The monomer–dimer gas on a three-dimensional net with coordination 5, 6 and 7

The infinite net has sites A, B and C in each cell (r₁,r₂,r₃). The bonds are A–A(0,0,1), A–B, A–B(1,0,0), A–B(1,−1,0), A–C(0,0,−1), A–C(0,−1,−1), B–C, B–C(−1,0,0), B–C(0,−1,0) and their translates, where a bare letter means cell 0. Dimers cover bonds, no two sharing a site, with activity z = 1/2. Bound the pressure p = lim (ln Z)/N per site.

Bounds are rounded outwards (lower ones down, upper ones up). Gaps and percentages come from the printed numbers.

By Heilmann–Lieb the matching polynomial's roots are real, with squares x ≤ 4(7 − 1) = 24. So p is the mean of g(x) = ½ ln(1 + (1/2)x), whose derivatives alternate in sign. By Godsil, ⟨xᵏ⟩ counts closed walks of length 2k on the tree of self-avoiding paths.

From A, the paths of 1, 2, … steps number 7, 35, 172, 854, 4218, and the closed walks of 2, 4, … steps 7, 7² + 2×6 + 3×5 + 2×4 = 84, 7³ + 2×7×35 + 2×6² + 3×5² + 2×4² + 172 = 1184, then 18094 and 290572.
From B, the paths of 1, 2, … steps number 6, 30, 156, 762, 3762, and the closed walks of 2, 4, … steps 6, 6² + 3×6 + 3×4 = 66, 6³ + 2×6×30 + 3×6² + 3×4² + 156 = 888, then 13218 and 208916.
From C, the paths of 1, 2, … steps number 5, 27, 140, 684, 3394, and the closed walks of 2, 4, … steps 5, 5² + 2×6 + 3×5 = 52, 5³ + 2×5×27 + 2×6² + 3×5² + 140 = 682, then 10010 and 156840.
With nine rings of 4 bonds per cell, the mean first departs from that on the tree of all non-reversing paths at k = 4: 13798 − 8×9/3 = 13774.

For k = 0, 1, …, the moments mₖ = ⟨xᵏ⟩ begin 1, 6, 202/3, 918, 13774, 218776, 10825438/3, 183415964/3. The means of (24 − x)xᵏ begin 18, 230/3, 698, 8258, 111800, 4926434/3.

A Gauss, Radau or Lobatto rule replaces the spectrum by a few weighted nodes with the same moments up to order K, fixing none, one or both ends of x's range as nodes. The others are the roots of a polynomial that is orthogonal under the weight which vanishes at those ends. The rule integrates a Hermite interpolant of g, whose remainder has one sign, so rules with a node at 0 give lower bounds and the others upper bounds.
K = 1: Lobatto gives (3/4) g(0) + (1/4) g(24), so p ≥ 0.320.
   Gauss gives g(6), so p ≤ 0.694.
K = 2: Radau gives (47/101) g(0) + (54/101) g(101/9), so p ≥ 0.504.
   Radau gives (486/533) g(115/27) + (47/533) g(24) ≈ 0.5202 + 0.1131, so p ≤ 0.634.
K = 3: Lobatto gives 0.3991 g(0) + 0.5653 g(1047/115) + 0.03555 g(24) ≈ 0 + 0.4845 + 0.0456, so p ≥ 0.530.
   Gauss, from the roots of 141x² − 2313x + 4384, gives 0.683047 g(2.18692) + 0.3169533 g(14.21733) ≈ 0.252324 + 0.331681, so p ≤ 0.585.
K = 4: Radau, from the roots of 274x² − 5859x + 23829, gives 0.2990 g(0) + 0.49347 g(5.463) + 0.20756 g(15.92) ≈ 0 + 0.3249 + 0.2276, so p ≥ 0.552.
   Radau, from the roots of 3761x² − 53511x + 82074, gives 0.6197 g(1.749) + 0.3655 g(12.48) + 0.01478 g(24) ≈ 0.195 + 0.362 + 0.019, so p ≤ 0.576.
K = 5: Lobatto, from the roots of 109432x² − 2105437x + 7381377, gives 0.27000 g(0) + 0.47291 g(4.611) + 0.250846 g(14.6288) + 0.0062462 g(24) ≈ 0 + 0.2827 + 0.2656 + 0.0080, so p ≥ 0.556.
   Gauss, from the roots of 170984x³ − 4518999x² + 29023779x − 26826720, gives 0.4970 g(1.107) + 0.3580 g(8.349) + 0.1450 g(16.97) ≈ 0.1095 + 0.2942 + 0.1631, so p ≤ 0.567.

Gaps are relative to the last row's midpoint, p ≈ 0.562, and K = 9 is skipped.
K | p ≥ | p ≤ | gap/p
6 | 0.5603 | 0.5652 | 0.87%
7 | 0.5611 | 0.5634 | 0.41%
8 | 0.5619 | 0.5631 | 0.21%
10 | 0.56231 | 0.56258 | 0.048%
11 | 0.56235 | 0.56249 | 0.025%
These rules and 11 exact moments took 5 s. The Mayer series begins 3/2 − 101/24 + 153/8 − 6887/64 ≈ −91.19, with growing terms. At K = 8, knowing only x ≤ 48 gives p ≤ 0.5633, and having no ceiling p ≤ 0.5634, which multiply the gap by 1.2 and 1.3.

The covered share of the sites is ρ = ⟨zx/(1 + zx)⟩. Its derivatives in x alternate too, and the rules without the top node are Padé approximants. These are the first few.
ρ ≤ 6z/(1 + 6z) = 0.7500
ρ ≥ 54z/(9 + 101z) ≥ 0.4537
ρ ≤ (846z + 4384z²)/(141 + 2313z + 4384z²) ≤ 0.6347
ρ ≥ (4932z + 50114z²)/(822 + 17577z + 71487z²) ≥ 0.5456
ρ ≤ (3077712z + 46803214z² + 80480160z³)/(512952 + 13556997z + 87071337z² + 80480160z³) ≤ 0.5957
K = 11 gives 0.57827 ≤ ρ ≤ 0.57921. The Bethe approximation, which ignores rings, gives p ≈ 0.56201, and that lies 0.060% of p below the lower bound.